The head of the 3 ← 0 band of ⁶³Cu²⁷Al

For the ¹Σ⁺ state of ⁶³Cu²⁷Al, let ρ = r/(2.39 Å) > 0 be the scaled bond length and z = 1 − 1/ρ. At rotational quantum number J, in cm⁻¹,

H_J = 0.1563(−d²/dρ² + J(J + 1)/ρ²) + V, V = 122800z² − 101000z³ − 92000z⁴ − 310000z⁵ + 3200000z⁶.

The constant B = 0.1563 belongs to the reduced mass 18.885 u. V was fitted to CCSD(T)/def2-TZVPP energies from 2.12 to 2.86 Å (rms error 1 cm⁻¹ about its unrounded minimum) and made to keep a single well outside that range; the rounded numbers define H_J.

Its eigenvalues are E(v, J), v = 0, 1, …. The R branch has lines R(J) = E(3, J + 1) − E(0, J). Find a J at which they stop rising and turn back, and prove it. All claims are about this model, not about experiment.

Bounds, including derived ones, are rounded outwards (lower ones down, upper ones up). Widths come from the rounded bounds, not all of which are printed.

An uncertified grid solution has rotational constants B₀ = 0.155815 and B₃ = 0.152882. With m = J + 1 the lines are then near 816.83 + 0.308697m − 0.002933m², highest at J ≈ 51.6. The centrifugal term −4Dm³, with D = 0.1563²/122800 = 1.99×10⁻⁷, moves this to 50.54, and the grid's own lines peak at J = 51. A proof needs opposite signs for

R(51) − R(50) = E(3, 52) − E(3, 51) − E(0, 51) + E(0, 50),
R(52) − R(51) = E(3, 53) − E(3, 52) − E(0, 52) + E(0, 51).

Upper bounds alone decide neither. Sharp lower bounds up to v = 3 need a rough one on v = 4. Sturm's theorem gives V ≥ 99400z² on z < 1. This Kratzer potential has the exact levels 99400·(1 − g/n²), with g = 99400/0.1563 = 635956.494 and n = v + ½ + √(g + (J + ½)²). Hence E(4, 50) ≥ 1502.7 (n = 803.566170), E(4, 51) ≥ 1518.2 (n = 803.629992), E(4, 52) ≥ 1534.1 (n = 803.695060) and E(4, 53) ≥ 1550.2 (n = 803.761374).

At J = 52, the 4 functions ρ^(876.6 + k) exp(−867ρ), k = 0, 1, 2, 3, have Ritz values θ = 566.1644, 838.1974, 1107.8567, 1375.2028, rounded up. The residuals (H − θᵢ)φᵢ of the Ritz vectors have the Gram matrix

G ≈ [1.39290, −8.01141, 0.487100, 0.682606; −8.01141, 46.8138, −11.7729, 2.75280; 0.487100, −11.7729, 121.726, −34.9145; 0.682606, 2.75280, −34.9145, 238.042].

The distances to 1534.1 are d = 967.936, 695.903, 426.243, 158.897. Lehmann's lower bounds are the eigenvalues of the matrix form of Temple's formula,

θᵢδᵢⱼ − Gᵢⱼ/√(dᵢdⱼ) ≈ [566.1629, 0.0098, −0.0008, −0.0017; 0.0098, 838.1300, 0.0216, −0.0083; −0.0008, 0.0216, 1107.5711, 0.1342; −0.0017, −0.0083, 0.1342, 1373.7047],

namely E(0, 52) ≥ 566.1628, E(1, 52) ≥ 838.1300, E(2, 52) ≥ 1107.5710 and E(3, 52) ≥ 1373.7047.

The table's first two rows take their upper bounds from ρ^876.6 to ρ^879.6, times exp(−867ρ), and each later row adds one power at either end. Widths of enclosures are relative to 2B = 0.3126, the spacing of lines near the band's origin. Bounds that are not printed are kept to 7 decimals. Lehmann's times leave out optimizing the Kratzer potential and the exponents.

lower bounds | width of E(0, 52) | width of E(3, 52) | R(51) − R(50) | R(52) − R(51) | time
Kratzer | 4320% | 27200% | [−99, 99] | [−99, 99] | 300 ms
Lehmann, 4 functions | 0.51% | 479% | [−1.6, 1.6] | [−1.6, 1.5] | 30 ms
Lehmann, 6 functions | 0.00058% | 466% | [−1.5, 1.5] | [−1.5, 1.5] | 30 ms
Lehmann, 8 functions | 3.2×10⁻⁵% | 0.43% | [−0.0011, 0.0017] | [−0.0072, −0.0044] | 30 ms
Lehmann, 10 functions | 3.2×10⁻⁵% | 0.011% | [0.000292, 0.000360] | [−0.005822, −0.005745] | 30 ms
Lehmann, 12 functions | 3.2×10⁻⁵% | 0.00013% | [0.0003272, 0.0003281] | [−0.0057817, −0.0057807] | 50 ms

Both signs are first decided with 10 functions. The last row gives

J | E(0, J) | E(3, J + 1) | R(J)
50 | [534.2823655, 534.2823656] | [1359.1218009, 1359.1218012] | [824.8394353, 824.8394357]
51 | [550.0700430, 550.0700431] | [1374.9098060, 1374.9098064] | [824.8397629, 824.8397634]
52 | [566.1630250, 566.1630251] | [1390.9970068, 1390.9970072] | [824.8339817, 824.8339822]

So the R branch of ⁶³Cu²⁷Al turns back at J = 51, about 8.01 cm⁻¹ above the band's origin. The rigid estimate 51.6 is 1 line too late, and the corrected one, 50.54, names the right line.

Gaps and ratios use the printed bounds unless stated. Intermediate decimals and uncertified values are each rounded from full precision, but the formula for the lines and both estimates of J use the printed constants.